The transverse-field Ising model on a pair of butterflies sharing a body site, at Γ = 0.5

With Pauli matrices on 7 sites, H = C − Γ Σ Xᵢ and C = Σ J ZᵢZⱼ over 10 bonds:
J = 1 on 1–2, 1–4, 1–5, 2–3, 2–4, 2–5, 2–6, 2–7, 3–6, 3–7
Bound the lowest energy E₀.

Bounds are rounded outwards (lower ones down, upper ones up), and the values g(b) are rounded down before they are summed. Errors come from the printed bounds.

C is least, −6, in 2 configurations, such as {1,2,3} down, which frustrates 1–2, 2–3. So −6 − 7×0.5 = −9.5 ≤ E₀ ≤ −6. Give each site half of its bonds' energy, of size at most ½Σ|J|. Xᵢ anticommutes with that, so E₀ ≥ −4×√(0.5² + 1²) − 2×√(0.5² + 1.5²) − √(0.5² + 3²) ≥ −10.676. That ignores frustration. Sharing out only 0.25C, and bounding the rest by C's minimum, E₀ ≥ −0.75×6 − 4×√(0.5² + 0.25²) − 2×√(0.5² + 0.375²) − √(0.5² + 0.75²) ≥ −8.888.

No off-diagonal element is positive, so E₀ ≥ min Hψ/ψ over configurations, for any ψ > 0 (Barta). Take ψ = r^(C/2) with r = 0.63. If flipping site i raises C by 2bᵢ, then Hψ/ψ = Σ g(bᵢ) with g(b) = −b/2 − 0.5×0.63ᵇ, which is at least −3.032 at b = 6, −2.079 at 4, −1.626 at 3, −1.199 at 2, −0.815 at 1, −0.5 at 0, −0.294 at −1, −0.26 at −2, −0.5 at −3, −1.175 at −4, −4.997 at −6. The worst configuration at each value of C:
C | configurations | down spins of the worst | Hψ/ψ
−6 | 2 | {1,2,3} | 5g(2) + 2g(1) ≥ −7.625
−4 | 16 | {1,2} | g(4) + 2g(2) + g(1) + 2g(0) + g(−1) ≥ −6.586
−2 | 40 | {2} | g(6) + 4g(0) + 2g(−1) ≥ −5.62
0 | 32 | {3,4} | g(3) + g(2) + 2g(0) + g(−1) + 2g(−2) ≥ −4.639
2 | 12 | {4,5} | 2g(2) + g(1) + 3g(−2) + g(−3) ≥ −4.493
4 | 16 | {1} | g(3) + 2g(0) + 2g(−2) + g(−3) + g(−4) ≥ −4.821
6 | 8 | {4} | g(2) + g(−1) + 3g(−2) + g(−3) + g(−4) ≥ −3.948
10 | 2 | {} | 4g(−2) + 2g(−3) + g(−6) ≥ −7.037
So Barta's bound is E₀ ≥ −7.625.

The eigenvector certifies −6.60165 ≤ E₀ ≤ −6.60164. It has mean X ≈ 0.37, and weight ≈ 0.76 on the 2 minima of C. Optimized Barta and Rayleigh bounds, with sizes counted after symmetry, and errors from that upper end relative to the 0.60164 that it gains below −6:
  log ψ ∝ C (1 parameter): −7.602 (166%) and −6.302 (50%)
  a weight per bond (3 parameters): −7.059 (76%) and −6.535 (11%)
  + ZᵢZⱼ at distance 2 (7 parameters): −6.636 (5.7%) and −6.590 (1.9%)
  + any function of each bᵢ (12 parameters): −6.628 (4.4%) and −6.5932 (1.4%)
Minimizing ⟨H⟩ subject only to ⟨O†O⟩ ≥ 0 needs no enumeration. It gives −6.831 (38%; 24 moments) with O spanned by 1 and single Paulis, −6.825 (37%; 39 moments) with bond ZZ too and −6.6098 (1.4%; 144 moments) with all bond strings.

The two simple lower bounds at other fields, each retuned, with wC shared out among the sites and the rest bounded by C's minimum:
Γ | w | anticommutation ≥ | r | Barta ≥ | E₀ ≤
0.25 | 0.1 | −7.46 | 0.541 | −6.64 | −6.14
1 | 0.5 | −11.78 | 0.722 | −10.06 | −8.74
3 | 1 | −23.60 | 0.8654 | −22.43 | −21.70
10 | 1 | −70.87 | 0.9531 | −70.49 | −70.23